Order of two Bloch levels at H in a hexagonal lattice with space group P6/mmm

A particle in the infinite continuum has H = −∇² + V, with

V = −0.1 C₁ − 0.05 C₂ + 0.05 C₃
C₁ = cos z
C₂ = [cos x + cos y + cos(x − y)] cos z
C₃ = cos 2z

The coordinates are the phases bᵢ·r of the cell's reciprocal basis, so ∇² = ∂x² + ∂x∂y + ∂y² + 0.5∂z², with energies in units of ħ²b₁²/2m. Reciprocal vectors G = (h, j, l) have integer entries, and |G|² = h² + hj + j² + 0.5l².

At Bloch vectors ±k, with k = (1/3, 1/3, 1/2), sector A is even under (x, y, z) → (−x, −x + y, z), (−x + y, y, z) and (y, x, −z). Sector B is even under (−x, −x + y, z), and odd under (−x + y, y, z) and (x, y, −z). Bound their lowest levels, E_A and E_B, and Δ = E_B − E_A.

Bounds are rounded outwards (lower ones down, upper ones up). Percentages and bounds on Δ come from the printed numbers.

Term by term V ≥ −(0.1×1 + 0.05×3 + 0.05×1) = −0.3, and subdividing the cell proves V ≥ v = −0.201.

Sector A has symmetrized waves of kinetic energy 11/24, 35/24, 35/24, …, of which ten are needed.

function | kinetic energy t | mean square
f₁ = [cos(2x/3 − y/3) + cos(x/3 − 2y/3) + cos(x/3 + y/3)] cos(z/2) | 11/24 | 3/4
f₂ = [cos(4x/3 − 2y/3) + cos(2x/3 − 4y/3) + cos(2x/3 + 2y/3)] cos(z/2) | 35/24 | 3/4
f₃ = [cos(2x/3 − y/3) + cos(x/3 − 2y/3) + cos(x/3 + y/3)] cos(3z/2) | 35/24 | 3/4
f₄ = [cos(5x/3 − 4y/3) + cos(5x/3 − y/3) + cos(4x/3 − 5y/3) + cos(4x/3 + y/3) + cos(x/3 − 5y/3) + cos(x/3 + 4y/3)] cos(z/2) | 59/24 | 3/2
f₅ = [cos(4x/3 − 2y/3) + cos(2x/3 − 4y/3) + cos(2x/3 + 2y/3)] cos(3z/2) | 59/24 | 3/4
f₆ = [cos(5x/3 − 4y/3) + cos(5x/3 − y/3) + cos(4x/3 − 5y/3) + cos(4x/3 + y/3) + cos(x/3 − 5y/3) + cos(x/3 + 4y/3)] cos(3z/2) | 83/24 | 3/2
f₇ = [cos(2x/3 − y/3) + cos(x/3 − 2y/3) + cos(x/3 + y/3)] cos(5z/2) | 83/24 | 3/4
f₈ = [cos(4x/3 − 2y/3) + cos(2x/3 − 4y/3) + cos(2x/3 + 2y/3)] cos(5z/2) | 107/24 | 3/4
f₉ = [cos(5x/3 − 4y/3) + cos(5x/3 − y/3) + cos(4x/3 − 5y/3) + cos(4x/3 + y/3) + cos(x/3 − 5y/3) + cos(x/3 + 4y/3)] cos(5z/2) | 131/24 | 3/2
f₁₀ = [cos(2x/3 − y/3) + cos(x/3 − 2y/3) + cos(x/3 + y/3)] cos(7z/2) | 155/24 | 3/4

C₁f₁ = (1/2) f₁ + (1/2) f₃
C₂f₁ = (1/2) f₁ + (1/2) f₂ + (1/2) f₃ + (1/4) f₄ + (1/2) f₅ + (1/4) f₆
C₃f₁ = (1/2) f₃ + (1/2) f₇
Vf₁ = −0.075 f₁ − 0.025 f₂ − 0.05 f₃ − 0.0125 f₄ − 0.025 f₅ − 0.0125 f₆ + 0.025 f₇
C₁f₃ = (1/2) f₁ + (1/2) f₇
C₂f₃ = (1/2) f₁ + (1/2) f₂ + (1/4) f₄ + (1/2) f₇ + (1/2) f₈ + (1/4) f₉
C₃f₃ = (1/2) f₁ + (1/2) f₁₀
Vf₃ = −0.05 f₁ − 0.025 f₂ − 0.0125 f₄ − 0.075 f₇ − 0.025 f₈ − 0.0125 f₉ + 0.025 f₁₀

So f₁ has energy θ = 11/24 − 0.075 = 23/60, and squared couplings (after normalization) w₂ = 0.025² = 0.000625, w₃ = 0.05² = 0.0025, w₄ = 0.0125²×2 = 0.0003125, w₅ = 0.025² = 0.000625, w₆ = 0.0125²×2 = 0.0003125 and w₇ = 0.025² = 0.000625. Orthogonal to f₁ and f₃, H ≥ t + v ≥ 35/24 − 0.201 = 943/750. So E = 0.3794 is a lower bound if the Schur complement of H − E on f₁ and f₃ is nonnegative. Each other function lowers that by at most the product of its couplings over t + v − E, which leaves 3/4 × [[a, b], [b, c]], with
a = 59/15000 − 0.000625/(13169/15000) − 0.0009375/(28169/15000) − 0.0009375/(43169/15000) ≥ 0.00239
c = 2023/1875 − 0.000625/(13169/15000) − 0.0003125/(28169/15000) − 0.005625/(43169/15000) − 0.000625/(58169/15000) − 0.0003125/(73169/15000) − 0.000625/(88169/15000) ≥ 1.07576
|b| = |−0.05 − 0.000625/(13169/15000) − 0.0003125/(28169/15000) + 0.001875/(43169/15000)| ≤ 0.05023
As a > 0 and ac ≥ b², E_A ≥ 0.3794. From above, f₁ + u f₃ has energy (23/60 − 0.1 u + (35/24) u²)/(1 + u²), and u = 0.046 gives E_A ≤ 0.3811.

Sector B starts at t = 11/24, 35/24, 35/24, …, of which ten are needed.

function | t | mean square
g₁ = [sin(2x/3 − y/3) − sin(x/3 − 2y/3) − sin(x/3 + y/3)] sin(z/2) | 11/24 | 3/4
g₂ = [sin(4x/3 − 2y/3) − sin(2x/3 − 4y/3) − sin(2x/3 + 2y/3)] sin(z/2) | 35/24 | 3/4
g₃ = [sin(2x/3 − y/3) − sin(x/3 − 2y/3) − sin(x/3 + y/3)] sin(3z/2) | 35/24 | 3/4
g₄ = [sin(5x/3 − 4y/3) + sin(5x/3 − y/3) − sin(4x/3 − 5y/3) − sin(4x/3 + y/3) − sin(x/3 − 5y/3) − sin(x/3 + 4y/3)] sin(z/2) | 59/24 | 3/2
g₅ = [sin(4x/3 − 2y/3) − sin(2x/3 − 4y/3) − sin(2x/3 + 2y/3)] sin(3z/2) | 59/24 | 3/4
g₆ = [sin(5x/3 − 4y/3) + sin(5x/3 − y/3) − sin(4x/3 − 5y/3) − sin(4x/3 + y/3) − sin(x/3 − 5y/3) − sin(x/3 + 4y/3)] sin(3z/2) | 83/24 | 3/2
g₇ = [sin(2x/3 − y/3) − sin(x/3 − 2y/3) − sin(x/3 + y/3)] sin(5z/2) | 83/24 | 3/4
g₈ = [sin(4x/3 − 2y/3) − sin(2x/3 − 4y/3) − sin(2x/3 + 2y/3)] sin(5z/2) | 107/24 | 3/4
g₉ = [sin(5x/3 − 4y/3) + sin(5x/3 − y/3) − sin(4x/3 − 5y/3) − sin(4x/3 + y/3) − sin(x/3 − 5y/3) − sin(x/3 + 4y/3)] sin(5z/2) | 131/24 | 3/2
g₁₀ = [sin(2x/3 − y/3) − sin(x/3 − 2y/3) − sin(x/3 + y/3)] sin(7z/2) | 155/24 | 3/4

C₁g₁ = −(1/2) g₁ + (1/2) g₃
C₂g₁ = −(1/2) g₁ + (1/2) g₂ + (1/2) g₃ − (1/4) g₄ − (1/2) g₅ + (1/4) g₆
C₃g₁ = −(1/2) g₃ + (1/2) g₇
Vg₁ = 0.075 g₁ − 0.025 g₂ − 0.1 g₃ + 0.0125 g₄ + 0.025 g₅ − 0.0125 g₆ + 0.025 g₇
C₁g₃ = (1/2) g₁ + (1/2) g₇
C₂g₃ = (1/2) g₁ − (1/2) g₂ + (1/4) g₄ + (1/2) g₇ − (1/2) g₈ + (1/4) g₉
C₃g₃ = −(1/2) g₁ + (1/2) g₁₀
Vg₃ = −0.1 g₁ + 0.025 g₂ − 0.0125 g₄ − 0.075 g₇ + 0.025 g₈ − 0.0125 g₉ + 0.025 g₁₀

Here θ = 11/24 + 0.075 = 8/15, and w₂ = 0.025² = 0.000625, w₃ = 0.1² = 0.01, w₄ = 0.0125²×2 = 0.0003125, w₅ = 0.025² = 0.000625, w₆ = 0.0125²×2 = 0.0003125 and w₇ = 0.025² = 0.000625. Keeping g₁ and g₃, with E = 0.5212 below 35/24 − 0.201:
a = 91/7500 − 0.000625/(5521/7500) − 0.0009375/(13021/7500) − 0.0009375/(20521/7500) ≥ 0.0104
c = 14057/15000 − 0.000625/(5521/7500) − 0.0003125/(13021/7500) − 0.005625/(20521/7500) − 0.000625/(28021/7500) − 0.0003125/(35521/7500) − 0.000625/(43021/7500) ≥ 0.9337
|b| = |−0.1 + 0.000625/(5521/7500) + 0.0003125/(13021/7500) + 0.001875/(20521/7500)| ≤ 0.09829
As a > 0 and ac ≥ b², E_B ≥ 0.5212. From above, g₁ + u g₃ has energy (8/15 − 0.2 u + (35/24) u²)/(1 + u²), and u = 0.11 gives E_B ≤ 0.5227.

So far 0.1401 ≤ Δ ≤ 0.1433, which already puts A lower. Now let P project on a sector's n functions of least kinetic energy, listed above or not. Ritz's upper bound ignores the rest. Schur's lower bound keeps the couplings to them, but lowers V to −0.201 among them. Aronszajn's lowers W = V + 0.201 ≥ 0 to WP(PWP)⁻¹PW, and also bounds the second level, which Temple's inequality needs.

sector | n | Ritz (upper) | Schur | Aronszajn | Temple | (upper − best lower)/splitting | time
A | 1 | 0.3834 | 0.3789 | 0.3790 | 0.3776 | 3.1% | 5 ms
A | 3 | 0.38035 | 0.37953 | 0.37954 | 0.37857 | 0.57% | 6 ms
A | 7 | 0.3795962 | 0.3795946 | 0.3795946 | 0.3795889 | 0.0011% | 5 ms
B | 1 | 0.534 | 0.518 | 0.518 | 0.516 | 11% | 5 ms
B | 3 | 0.52215 | 0.52148 | 0.52149 | 0.52066 | 0.46% | 5 ms
B | 7 | 0.5215669 | 0.5215596 | 0.5215596 | 0.5215323 | 0.0051% | 5 ms
B | 18 | 0.52156000 | 0.52155998 | 0.52155998 | 0.52155992 | 1.4×10⁻⁵% | 6 ms

Hence 0.14196378 ≤ Δ ≤ 0.14196540, and A is lower. Among all the levels at this k (uncertified), E_A is band 1 and E_B is band 6.

First-order perturbation theory gives Δ = 0.15. Second order gives 23/60 − 0.003125/1 − 0.0009375/2 − 0.0009375/3 ≈ 0.37943 for A, which is provably too low, by about 0.12% of |Δ|. For B it gives 8/15 − 0.010625/1 − 0.0009375/2 − 0.0009375/3 ≈ 0.52193, which is provably too high, by about 0.26% of |Δ|.

Against E_A ≈ 0.3795947 (from a more precise calculation), at n = 3 the Ritz value, 0.3803482, is 0.0007535 too high and the Schur bound, 0.3795335, is 0.0000612 too low. The omitted part of the state has mean kinetic energy 2.7 and mean potential −0.03 (uncertified), where the bound assumes −0.201. Giving every omitted function the least of their kinetic energies, 59/24, makes the Schur bound 0.3793865, which multiplies its error by 3.4. Using the floor −0.3 instead makes the Schur bound 0.3794936, which multiplies its error by 1.7.